Whole electrons as constraints: HBP⁻ as the B–P bond stretches, (8e, 8o)

The model geometry is linear, with these bond lengths in Å: B–P 1.68; B–H 1.21. From there B–P is set to r = 1.68, 3.4, 4.2 and 5.4 Å, the pieces moving rigidly. At each point H is the Coulomb Hamiltonian of 8 electrons in the 8 active orbitals of a ¹A₁ CASSCF/cc-pVDZ solution, with 7 inner orbitals (5 a₁, 1 b₁, 1 b₂) kept full. This finite model is defined by its integrals in double precision, and its lower bounds say nothing about the continuum.

The active orbitals are rotated to diagonalize their Löwdin population on one side of the bond, A (B and H), assigned to A if that exceeds ½, and made natural within each side. At 5.4 Å, A has orbitals 1, 2, 3, 4 and 5 of these (C2v labels):
1 (a₁): σ(B–H); H 1s 51%, B 2s 32%
2 (a₁): σ on B; B 2s 50%, B 2p 46%
3 (b₁): B 2pπ
4 (b₂): B 2pπ
5 (a₁): σ*(B–H); H 1s 45%, B 2p 36%
6 (a₁): P 3pσ
7 (b₁): P 3pπ
8 (b₂): P 3pπ

E(r) is H's lowest singlet eigenvalue, in millihartree (mEh) from −366.063 hartree, and the stretching energy is E(5.4 Å) − E(1.68 Å). Do the density-matrix lower bounds share out fractions of an electron, and what does it buy to forbid that?

Energy bounds are rounded outwards (lower ones down, upper ones up). The gaps and percentages that follow come from the printed numbers.

⟨H⟩ is linear in the one- and two-electron density matrices (the moments), so its minimum under conditions that every state obeys is a lower bound, here certified in interval arithmetic. The minimizing moments are called the optimum. With annihilators a, occupations n = a†a and their total N, ⟨B†B⟩ ≥ 0 for any linear combination B of monomials aa (D), a†a† (Q) or a†a (G). For aaa (T1) or a†aa (T2), the three-electron terms cancel in ⟨B†B + BB†⟩ ≥ 0. The moments are spin-invariant, and obey the sum rules ⟨X(N − 8)⟩ = ⟨XS_z⟩ = 0 for X = 1 or a†a.

A count K, meaning a sum of occupations with integer coefficients, has integer eigenvalues, so ⟨(K − j)(K − j − 1)⟩ ≥ 0 for every whole j. This cut is linear in the moments. It says that if ⟨K⟩ has the fractional part f, then K's variance is at least f(1 − f), where G only asks for 0.

Full CI gives a numerically exact trial state Ψ, and a stretching energy of 242.17 mEh. Each lower bound below is followed by its gap to the trial energy, as a share of that. N_A counts the active electrons on A, and is listed by its mean and variance (rounded and uncertified). A ! marks a variance that no state could have.
r | E ≤ | N_A in Ψ | E ≥ by DQG | its N_A | E ≥ by DQG+T1+T2 | its N_A
1.68 Å | 0.068 | 4.459, 0.772 | −12.92 (5.4%) | 4.463, 0.728 | −0.579 (0.27%) | 4.460, 0.764
3.4 Å | 225.08 | 4.829, 0.175 | 192.1 (14%) | 4.647, 0.108 ! | 209.39 (6.5%) | 4.665, 0.101 !
4.2 Å | 239.509 | 4.981, 0.024 | 210.7 (12%) | 4.685, 0.023 ! | 220.50 (7.8%) | 4.693, 0.016 !
5.4 Å | 242.238 | 4.999, 0.001 | 210.2 (13%) | 4.670, 0.002 ! | 218.0 (10%) | 4.671, 0.001 !
So at 5.4 Å, DQG and DQG+T1+T2 share the charge between the sides as no state or mixture of states could.

At 5.4 Å, Ψ has the leading weights |21110111⟩ 0.987, |01112111⟩ 0.0059, |11111111⟩ 0.0038, |02111111⟩ 0.0017 (digits are occupations), and the mean occupations 1.98, 1.00, 1.00, 1.00, 0.02, 1.00, 1.00, 1.00. The DQG optimum has 1.96, 1.02, 0.83, 0.83, 0.03, 1.00, 1.16, 1.16. A search over coefficients 0 and ±1 now adds, at first one at a time, cuts that are violated by over 0.001 (n with no arrow counts both spins). Each line describes the optimum under the cuts above it, only the first few are shown, and a sum marked ≈ was taken before rounding. From DQG, each line's cut is the best of up to six tried, except an opening one for N_A.

From DQG, where E ≥ 210.2:
K = N_A = n₁ + n₂ + n₃ + n₄ + n₅ has the mean 1.959 + 1.022 + 0.830 + 0.830 + 0.028 ≈ 4.670 and, from its terms' variances and covariances, the variance 0.073 + 0.029 + 0.149 + 0.149 + 0.053 + 2(0.016 − 0.020 − 0.020 − 0.053 − 0.022 − 0.022 − 0.005 − 0.105 + 0.003 + 0.003) ≈ 0.002, below 0.670×0.330 = 0.221 (in Ψ, 4.999 and 0.001). Imposing ⟨(K − 4)(K − 5)⟩ ≥ 0 gives E ≥ 238.10, with 87% of the gap closed.
K = n₁↑ + n₃↓ + n₅↑ − n₁↓ − n₅↓ has the mean 0.4936 and the variance 0.2427, below 0.4936×0.5064 = 0.2500 (in Ψ, 0.4999 and 0.2630). Imposing ⟨K(K − 1)⟩ ≥ 0 gives E ≥ 238.22, with 87% of the gap closed so far.

From DQG+T1+T2, where E ≥ 218.0:
K = N_A = n₁ + n₂ + n₃ + n₄ + n₅ has the mean 4.671 and the variance 0.001, below 0.671×0.329 = 0.221 (in Ψ, 4.999 and 0.001). Imposing ⟨(K − 4)(K − 5)⟩ ≥ 0 gives E ≥ 242.115, with 99.5% of the gap closed.

At 3.4 Å, the orbitals are 1 [σ(B–H), a₁], 2 [σ on B, a₁], 3 [B 2pπ, b₁], 4 [B 2pπ, b₂], 5 [σ*(B–H), a₁], 6 [P 3pπ, b₁], 7 [P 3pπ, b₂] and 8 [P 3pσ, a₁], with the first 5 on A. Ψ has the leading weights |21110111⟩ 0.740, |21010211⟩ 0.064, |21100121⟩ 0.064, |20110112⟩ 0.044, and the mean occupations 1.98, 1.02, 0.91, 0.91, 0.02, 1.09, 1.09, 0.99. The DQG optimum has 1.96, 1.13, 0.76, 0.76, 0.03, 1.22, 1.22, 0.92.

From DQG, where E ≥ 192.1:
K = N_A = n₁ + n₂ + n₃ + n₄ + n₅ has the mean 1.957 + 1.131 + 0.763 + 0.763 + 0.033 ≈ 4.647 and, from its terms' variances and covariances, the variance 0.079 + 0.183 + 0.197 + 0.197 + 0.061 + 2(0.026 − 0.025 − 0.025 − 0.060 − 0.077 − 0.077 − 0.012 − 0.067 + 0.006 + 0.006) ≈ 0.108, below 0.647×0.353 = 0.228 (in Ψ, 4.829 and 0.175). Imposing ⟨(K − 4)(K − 5)⟩ ≥ 0 gives E ≥ 199.1, with 21% of the gap closed.
K = n₁↑ + n₃ + n₆ − n₂ − n₈ has the mean 0.936 and the variance 0.020, below 0.936×0.064 = 0.060 (in Ψ, 0.985 and 0.051). Imposing ⟨K(K − 1)⟩ ≥ 0 gives E ≥ 199.2, with 22% of the gap closed so far.

From DQG+T1+T2, where E ≥ 209.39:
K = N_A = n₁ + n₂ + n₃ + n₄ + n₅ has the mean 4.665 and the variance 0.101, below 0.665×0.335 = 0.223 (in Ψ, 4.829 and 0.175). Imposing ⟨(K − 4)(K − 5)⟩ ≥ 0 gives E ≥ 215.88, with 41% of the gap closed.
K = n₆ + n₇ has the mean 2.291 and the variance 0.166, below 0.291×0.709 = 0.206 (in Ψ, 2.185 and 0.168). Imposing ⟨(K − 2)(K − 3)⟩ ≥ 0 gives E ≥ 216.16, with 43% of the gap closed so far.

The lower bounds after up to 42 such cuts each (at most 12 a round), with the share of each gap that the cut for N_A alone closes, and that all of them close (– if the search found none violated by over 0.001 at the start, or there was no gap):
r | DQG and cuts | N_A alone | all cuts | DQG+T1+T2 and cuts | N_A alone | all cuts
1.68 Å | −12.91 (5.4%) | – | 0.1% | −0.579 (0.27%) | – | –
3.4 Å | 199.6 (11%) | 21% (E ≥ 199.1) | 23% | 216.20 (3.7%) | 41% (E ≥ 215.88) | 43%
4.2 Å | 229.69 (4.1%) | 64% (E ≥ 229.23) | 66% | 237.963 (0.64%) | 91% (E ≥ 237.732) | 92%
5.4 Å | 238.45 (1.6%) | 87% (E ≥ 238.10) | 88% | 242.115 (0.051%) | 99.5% (E ≥ 242.115) | 99.5%

At 5.4 Å, DQG with cuts (14 s, the whole search included) is tighter than DQG+T1+T2 without (4.2 s). In this orbital space the stretching energy is at least 210.2 − 0.068 = 210.132 mEh by DQG, and at least 242.115 − 0.068 = 242.047 by DQG+T1+T2 and cuts.